Certified bond orders and charges of 1H-1,2,4-triazole in the Hubbard model

The molecule is C₂H₃N₃, with the SMILES c1nc[nH]n1. Its five heavy atoms, numbered in that order, have one π orbital each, and the five bonds are 1–2–3–4–5 and 1–5. The Hamiltonian is H = −t Σ hᵢⱼ + Σ εᵢnᵢ + U Σ nᵢ↑nᵢ↓, where hᵢⱼ = Σσ (c†ᵢσ cⱼσ + h.c.) hops along a bond. Here t = 1 and U = 1.5, so energies are in units of t. The site energy εᵢ is −0.5 on nitrogens 2 and 5, −2.25 on nitrogen 4, and 0 elsewhere.

Consider the lowest state of this finite lattice model with six π electrons and total spin S = Sᶻ = 0, or the equal mixture if there are several. We bound its expectation values of 12 local operators X, such as h₁₅, n₄, n₃↑n₃↓ and S₁·S₅. A bond's order is ⟨hᵢⱼ⟩/2.

Bounds are rounded outwards (lower ones down, upper ones up). Ratios and percentages come from the printed numbers.

The Hückel levels are −3.116, −1.527, −0.889, 0.894 and 1.389, so six free electrons close a shell below a gap of 1.783. Atom by atom, the frontier orbitals are (0.38, −0.34, −0.51, −0.12, 0.68) at −0.889 and (0.36, 0.20, −0.64, 0.37, −0.53) at 0.894. A numerical eigenvector of spin 0 over 100 determinants shows that the lowest singlet has ⟨H⟩ ≤ −8.3747, against −8.2171 for the best determinant found, a correlation energy of 0.1576. So that singlet's ⟨X⟩ lies between the least and greatest values over all moments that obey its ceiling on ⟨H⟩, make ⟨A†B⟩ a positive semidefinite matrix, and have ⟨A†Z⟩ = 0 for Z = Σnᵢ − 6 and the total Sᶻ and S⁺. They are also invariant under spin rotations. A and B run over 1, cᵢσ, nᵢ, nᵢ↑nᵢ↓, cᵢ↑cᵢ↓ and the spins Sᵢ and the families below, together with adjoints, spin-rotated images and i ↔ j.

level | added | moments | ⟨H⟩ ≥ | room under the ceiling | room/correlation energy | seconds for all X
1 | nᵢ↓cᵢ↑ on the 5 atoms | 110 | −8.4381 | 0.0634 | 40% | 0.9
2 | Sᶻᵢcⱼ↑ + S⁻ᵢcⱼ↓ on the 5 bonds; Sᶻᵢcₖ↑ + S⁻ᵢcₖ↓ on the 5 pairs i, k two bonds apart | 320 | −8.3806 | 0.0059 | 3.7% | 3.5
3 | c†ᵢσ cⱼσ′ and cᵢσ cⱼσ′ on the 5 bonds; c†ⱼ↓cᵢ↑cᵢ↓ on the 5 bonds; nᵢcⱼ↑ on the 5 bonds | 710 | −8.3756 | 0.0009 | 0.57% | 17
4 | stationarity conditions, ⟨[H, A†B]⟩ = 0, true of any eigenstate, for A and B of the form cᵢ↑ or nᵢ↓cᵢ↑ | 710 | −8.3755 | 0.0008 | 0.51% | 19

Each end of each interval on ⟨X⟩ has its own verified certificate.

X | free electrons | level 1 | level 2 | level 3 | level 4 | trial state
h₁₂ | 1.129 | [0.87, 1.41] | [1.047, 1.213] | [1.0979, 1.1611] | [1.1275, 1.1326] | 1.1298
h₁₅ | 1.572 | [1.20, 1.66] | [1.420, 1.552] | [1.4667, 1.5164] | [1.4889, 1.4947] | 1.4926
h₂₃ | 1.474 | [1.15, 1.63] | [1.368, 1.507] | [1.4165, 1.4687] | [1.4405, 1.4453] | 1.4435
h₃₄ | 1.006 | [0.75, 1.26] | [0.948, 1.099] | [0.9956, 1.0529] | [1.0220, 1.0261] | 1.0244
h₄₅ | 0.745 | [0.63, 1.11] | [0.799, 0.944] | [0.8435, 0.8982] | [0.8692, 0.8725] | 0.8708
h₁₅ − h₄₅ | 0.827 | [0.17, 0.97] | [0.49, 0.74] | [0.5762, 0.6654] | [0.6178, 0.6242] | 0.6218
n₃ | 0.812 | [0.76, 1.14] | [0.887, 1.002] | [0.9218, 0.9652] | [0.9425, 0.9444] | 0.9433
n₄ | 1.722 | [1.50, 1.79] | [1.609, 1.697] | [1.6381, 1.6711] | [1.6536, 1.6562] | 1.6549
n₃↑n₃↓ | 0.165 | [0.066, 0.267] | [0.139, 0.201] | [0.1586, 0.1819] | [0.1694, 0.1710] | 0.1704
n₄↑n₄↓ | 0.741 | [0.53, 0.80] | [0.633, 0.713] | [0.6599, 0.6897] | [0.6737, 0.6765] | 0.6751
S₁·S₅ | −0.232 | [−0.55, 0.55] | [−0.322, −0.257] | [−0.3020, −0.2780] | [−0.2918, −0.2878] | −0.2899
S₄·S₅ | −0.052 | [−0.40, 0.40] | [−0.099, −0.059] | [−0.0840, −0.0690] | [−0.0780, −0.0745] | −0.0763

Level 1 proves that bond 1–5 has a higher order than 4–5. Level 2 proves that the interaction lowers ⟨S₁·S₅⟩. Level 3 proves that atom 3 has a positive π charge. Subtracting level 4's intervals of h₁₅ and h₄₅ would give [0.6164, 0.6255], 1.42 times as wide as bounding the difference itself. Stationarity narrows the intervals by 77% for S₄·S₅ up to 96% for n₃.

A worse trial state raises the ceiling. At level 3 the interval for h₄₅ then grows like this:

ceiling raised by | room | interval | width/√room
0 | 0.0009 | [0.8435, 0.8982] | 1.8
0.0008 | 0.0017 | [0.8327, 0.9089] | 1.8
0.003 | 0.0039 | [0.8125, 0.9289] | 1.9
0.01 | 0.0109 | [0.7725, 0.9679] | 1.9

From the first row to the third, the width goes as the room to the power 0.52, near the ½ expected if the least energy at fixed ⟨X⟩ is quadratic in ⟨X⟩.